Is there a gap in a qubit chain with the move 001 ↔ 010?

Each site of an infinite chain has the states |0⟩, |1⟩, and H = Σhᵢ, where hᵢ acts on 3 consecutive sites as P₁ + (1/2)P₂, with orthogonal projectors on
P₁: 2|001⟩ − |010⟩
P₂: |101⟩
Bound Δ, the infimum of the positive spectrum over all finite defects and domain walls between zero-energy states.

All bounds are rounded outwards (lower ones down, upper ones up). The percentage width comes from the printed bounds, as does the percentage after “at least”, which is rounded down.

The moves conserve the count N(1). Up to period 3, the repeating patterns on which no term acts are 0 and 1.

Upper bounds. H maps a finite defect in such patterns only to other shapes and positions of it, and any positive level among these is at least Δ (z is the Bloch phase per step, tried at ±1). A search of hundreds of defects for low levels gave these examples:
- …111 01100 111… and …111 011010 111… form a closed class, which stays in place. On it 10H = [[13,−4], [−4,17]]. Here the lowest level is (15 − 2√5)/10 ≤ 1.053.
- …111 00 111… and …111 010 111… form a closed class, which stays in place. On it 5H = [[4,−2], [−2,6]]. Here the lowest level is (5 − √5)/5 ≤ 0.5528.
- …000 1 000… only hops, in steps of 1. On it 5H = 5 − 2z − 2z⁻¹. At z = 1 this is 1/5.

On 4 sites, h₁+h₂ splits the strings on which it acts into connected classes:
0001 0010 0100: [[4,−2,0], [−2,5,−2], [0,−2,1]]/5, eigenvalues 0, 3/5, 7/5
0011 0101 (and 1 more with this spectrum): [[8,−4], [−4,7]]/10, characteristic polynomial 10x² − 15x + 4, eigenvalues (15 − √65)/20, (15 + √65)/20
1011 (and 1 more with this spectrum): 1/2

On 5 sites, h₁+h₂+h₃ has these classes:
00001 00010 00100 01000: [[4,−2,0,0], [−2,5,−2,0], [0,−2,5,−2], [0,0,−2,1]]/5, characteristic polynomial x(x − 1)(25x² − 50x + 17), eigenvalues 0, (5 − 2√2)/5, 1, (5 + 2√2)/5
00011 00101 00110 01001 01010: [[8,−4,0,0,0], [−4,15,0,−4,0], [0,0,8,0,−4], [0,−4,0,10,−4], [0,0,−4,−4,9]]/10, characteristic polynomial 2500x⁵ − 12500x⁴ + 22975x³ − 19175x² + 7176x − 944, eigenvalues 0.288, 0.579, 0.872, 1.38, …
00111 01011 (and 1 more with this spectrum): [[8,−4], [−4,7]]/10, characteristic polynomial 10x² − 15x + 4, eigenvalues (15 − √65)/20, (15 + √65)/20
01101 (and 4 more with this spectrum): 1/2
10001 10010 10100: [[8,−4,0], [−4,10,−4], [0,−4,7]]/10, characteristic polynomial 50x³ − 125x² + 87x − 16, eigenvalues 0.292, 0.752, 1.46
10011 10101: [[4,−2], [−2,6]]/5, characteristic polynomial 5x² − 10x + 4, eigenvalues (5 − √5)/5, (5 + √5)/5

A short certificate, checked exactly, is M = 0.47{h₁,h₂} + 0.53{h₂,h₃} + {h₁,h₃} + ΣᵢΣ_P aᵢ(P) g(P) Pᵢ ≥ 0, where h = Σg(P) P:
projector | g | a₁, a₂, a₃ | g − Σa
P₁ | 1 | 0.2, 0.35, 0.27 | 0.18
P₂ | 1/2 | 0.15, 0.15, 0.02 | 0.18
The anticommutators have total weight 1 at each distance up to 2, as in H², and farther terms commute and have products ≥ 0. So the translates of M add up to at most H² − 0.18H, and Δ ≥ 0.18.

Lower bounds. Let εₘ be the least nonzero level of m consecutive terms with open ends. Terms more than 2 apart commute, so their products are ≥ 0, and ‖h‖ ≤ 1. Squaring the block and adding its translates, as Knabe did, then gives Δ ≥ (mεₘ − 2²)/(m − 2), which no length below makes positive. More flexibly, a semidefinite program makes Σᵢⱼhᵢhⱼ/(m − |i − j|) − γΣhᵢ/m + Y⊗1 − 1⊗Y ≥ 0 on the block, where Y acts on the excited states of m − 1 terms, within each class of strings that they connect. Over all translates Y cancels and only distant products are missing, so H² ≥ γH and Δ ≥ γ.
m | largest matrix | εₘ ≥ | in the class of | unknowns in Y | γ | seconds
3 | 5 | 0.2879 | 00011 | 11 | 0.199999 | 0.07
4 | 9 | 0.2583 | 000011 | – | not run | 0.02
5 | 14 | 0.2418 | 0000011 | – | not run | 0.03
6 | 28 | 0.2316 | 00000011 | – | not run | 0.06
7 | 48 | 0.2249 | 000000011 | – | not run | 0.1
8 | 90 | 0.2202 | 0000000011 | – | not run | 0.2
9 | 165 | 0.2168 | 00000000011 | – | not run | 0.3

What mattered at m = 3. Each version of that inequality is limited by a worst block state (uncertified), whose products at distance 0, 1, … add up to about the best γ, in units of its energy. With Y = 0 it has 47, 37, 16% of its energy on successive terms, whereas Y forces equal shares.
version | % of its energy in the leading parts of h | products by distance | γ
Y = 0 | P₁: 53, P₂: 47 | 0.7652, −0.6878, ≈0 | 0.0773
full | P₁: 100 | 1.000, −0.800, ≈0 | 0.199999

So 0.199999 ≤ Δ ≤ 1/5, a width of under 0.001% of the upper bound. The level ε₉ exceeds Δ by at least 8.4%.